Choosing moments to bound the energy of 2,2′-bipyrrole in the Pariser–Parr–Pople model

The molecule is C₈H₈N₂, with the SMILES c1c[nH]c(-c2ccc[nH]2)c1. Its 10 heavy atoms, numbered in that order, have one π orbital each, and the 11 bonds are 1–2–…–9, 1–10, 4–10 and 5–9. The Hamiltonian is H = −t Σ hᵢⱼ + Σ εᵢnᵢ + U Σ nᵢ↑nᵢ↓ + Σ Vᵢⱼ(nᵢ − zᵢ)(nⱼ − zⱼ), where hᵢⱼ = Σσ (c†ᵢσ cⱼσ + h.c.) hops along a bond. Here t = 2.4 eV and U = 11.13 eV. The site energy εᵢ is −10 eV on nitrogens 3 and 9, and 0 elsewhere. The core charge zᵢ is 2 on atoms 3 and 9, and 1 elsewhere. The geometry is idealized as flat, with bonds of 1.4 Å, regular rings and radial bonds from the rings; 3–4–5–6 is trans. The last sum has each pair of atoms once. At r Å apart, Vᵢⱼ is the Mataga–Nishimoto form U/(1 + Ur/14.4) rounded to 0.01 eV, which at the shortest distances gives 5.35 eV at 1.40 Å, 4.05 eV at 2.265 Å and 3.80 eV at 2.495 Å.

E₀ is the lowest energy of this finite lattice model with 12 π electrons. Which of 10 families of constraints raise a lower bound on it most?

Bounds are rounded outwards (lower ones down, upper ones up), and in the table of candidates, shares between 1.5% and 2% are rounded down. Unless stated otherwise, gaps and percentages come from the printed numbers.

The Hückel levels are −11.246, −11.009, −3.913, −3.375, −2.400, −0.806, 1.461, 2.981, 3.698 and 4.609 eV, so 12 free electrons close a shell below a gap of 2.267 eV, at a total of −65.50 eV. With the interaction, the best determinant found, which breaks spin symmetry with |n↑ − n↓| up to 0.27, gives E₀ ≤ −34.338 eV, and a Lanczos vector of spin 0 over 44,100 determinants gives E₀ ≤ −36.349 eV. Their difference, 2.011 eV, serves as the correlation energy.

A ground state makes the matrix ⟨A†B⟩ positive semidefinite for A, B in any list of operators, and has ⟨A†(Σnᵢ − 12)⟩ = 0, so the least ⟨H⟩ under these conditions is a lower bound. The first list has 1, cᵢσ, nᵢ, nᵢ↑nᵢ↓, cᵢ↑cᵢ↓, the spins Sᵢ and their adjoints. Averaging over spin rotations and the symmetry (1↔7, 2↔8, 3↔9, 4↔5, 6↔10) leaves 180 unknown moments, and the bound is −45.368 eV. No state has the optimal moments found. They make atom 1 empty, single and double with probabilities p₀ = 0.000, p₁ = 0.952 and p₂ = 0.048, for which Cauchy–Schwarz limits √(⟨h₁₂⟩² + ⟨h₁,₁₀⟩²) to √(8p₁)(√p₀ + √p₂) = 0.60, yet they have √(1.504² + 1.215²) = 1.93.

At atom 4 the equations of motion are
  [c₄↑, H] = −2.4c₃↑ − 2.4c₅↑ − 2.4c₁₀↑ + 11.13n₄↓c₄↑ + φc₄↑,
  [n₄↓c₄↑, H] = 11.13n₄↓c₄↑ + φn₄↓c₄↑ − 2.4(n₄↓c₃↑ − S⁻₄c₃↓ + c†₃↓c₄↑c₄↓) − 2.4(n₄↓c₅↑ − S⁻₄c₅↓ + c†₅↓c₄↑c₄↓) − 2.4(n₄↓c₁₀↑ − S⁻₄c₁₀↓ + c†₁₀↓c₄↑c₄↓),
where φ = 5.35(n₃ − 2) + 5.35(n₅ − 1) + 5.35(n₁₀ − 1) + 4.05(n₁ − 1) + … is the potential of the other atoms.
They suggest some of these 10 candidates, each taken together with adjoints, spin-rotated images and i ↔ j:
- Hubbard operators: nᵢ↓cᵢ↑ on the 10 atoms
- hops: Σσ c†ᵢσ cⱼσ on the 11 bonds
- triplet pairs: cᵢ↑cⱼ↑ on the 11 bonds
- spin-dressed electrons: Sᶻᵢcⱼ↑ + S⁻ᵢcⱼ↓ on the 11 bonds
- charge-dressed electrons: nᵢcⱼ↑ on the 11 bonds
- pair-dressed holes: c†ⱼ↓cᵢ↑cᵢ↓ on the 11 bonds
- exchange operators: Sᵢ·Sⱼ on the 11 bonds
- assisted hops: Σσ (nᵢ,−σ − ½)c†ᵢσ cⱼσ on the 11 bonds
- distant charge dressings: nᵢcₖ↑ on the 14 pairs i, k two bonds apart
- three-site density matrices: ρ ⪰ 0 on the 14 connected triples

Each round tries every candidate left. The table gives the share of the remaining gap that it closes, and the best is kept. A row ends when its family is kept. We stop after six rounds. Figures for sets whose bounds aren't printed use unrounded values.

candidate | round 1 | round 2 | round 3 | round 4 | round 5 | round 6
Hubbard operators | 70% | 44%
hops | 40% | 38% | 38%
triplet pairs | 0% | 9% | <0.1% | 0.2% | 0.3% | 0%
spin-dressed electrons | 0% | 37% | 21% | 40%
charge-dressed electrons | 43% | 20% | 34% | 34% | 31%
pair-dressed holes | 40% | 18% | 10% | 13% | 16% | 31%
exchange operators | 0% | <0.1% | <0.1% | 6% | 3% | 1%
assisted hops | 38% | 20% | 19% | 19% | 24% | 19%
distant charge dressings | 11% | 1.6% | 15% | 17% | 27% | 32%
three-site density matrices | 73%

round | added | moments | largest block | seconds for the kept set | E₀ ≥ | gap/correlation energy
1 | three-site density matrices | 694 | 10 | 0.9 | −38.773 | 121%
2 | Hubbard operators | 726 | 10 | 1.4 | −37.709 | 68%
3 | hops | 832 | 21 | 1.2 | −37.193 | 42%
4 | spin-dressed electrons | 1039 | 21 | 1.9 | −36.857 | 25%
5 | charge-dressed electrons | 1410 | 32 | 4.7 | −36.701 | 18%
6 | distant charge dressings | 2093 | 46 | 14 | −36.588 | 12%

The spin-dressed electrons work together with the three-site density matrices: they raise the bound by under 0.001 eV in round 1, but by 0.889 eV in round 2. Once the three-site density matrices are in, the gain from Hubbard operators falls from 6.315 eV to 1.064 eV. Leaving one family out of the final set multiplies its gap by 1.31 (three-site density matrices), 1.88 (Hubbard operators), 1.34 (hops), 1.79 (spin-dressed electrons), 1.55 (charge-dressed electrons) and 1.47 (distant charge dressings).

Here are some uncertified moments of the optima found, beside the symmetry-averaged trial state's.

moment | round 1 | round 2 | round 6 | trial state
⟨n₁⟩ | 1.069 | 1.062 | 1.069 | 1.073
⟨n₂⟩ | 1.130 | 1.109 | 1.104 | 1.101
⟨n₃⟩ | 1.652 | 1.655 | 1.656 | 1.658
⟨n₄⟩ | 1.079 | 1.106 | 1.096 | 1.093
⟨n₆⟩ | 1.069 | 1.069 | 1.074 | 1.074
⟨n₁↑n₁↓⟩ | 0.202 | 0.200 | 0.200 | 0.209
⟨n₂↑n₂↓⟩ | 0.228 | 0.215 | 0.216 | 0.221
⟨n₃↑n₃↓⟩ | 0.665 | 0.669 | 0.671 | 0.674
⟨n₄↑n₄↓⟩ | 0.180 | 0.238 | 0.229 | 0.230
⟨n₆↑n₆↓⟩ | 0.186 | 0.194 | 0.202 | 0.208
⟨h₁₂⟩ | 1.357 | 1.345 | 1.357 | 1.391
⟨h₁,₁₀⟩ | 1.202 | 1.168 | 1.117 | 1.102
⟨h₂₃⟩ | 0.932 | 0.911 | 0.904 | 0.910
⟨h₃₄⟩ | 0.857 | 0.862 | 0.872 | 0.877
⟨h₄₅⟩ | 1.069 | 0.918 | 0.726 | 0.652
⟨h₄,₁₀⟩ | 1.232 | 1.231 | 1.287 | 1.322
⟨S₁·S₂⟩ | −0.317 | −0.317 | −0.320 | −0.323
⟨S₁·S₁₀⟩ | −0.259 | −0.243 | −0.220 | −0.200
⟨S₂·S₃⟩ | −0.082 | −0.076 | −0.090 | −0.094
⟨S₃·S₄⟩ | −0.096 | −0.067 | −0.087 | −0.087
⟨S₄·S₅⟩ | −0.223 | −0.174 | −0.100 | −0.070
⟨S₄·S₁₀⟩ | −0.325 | −0.292 | −0.280 | −0.288

With the multipliers checked in interval arithmetic, the families kept give −36.588 ≤ E₀ ≤ −36.349 eV.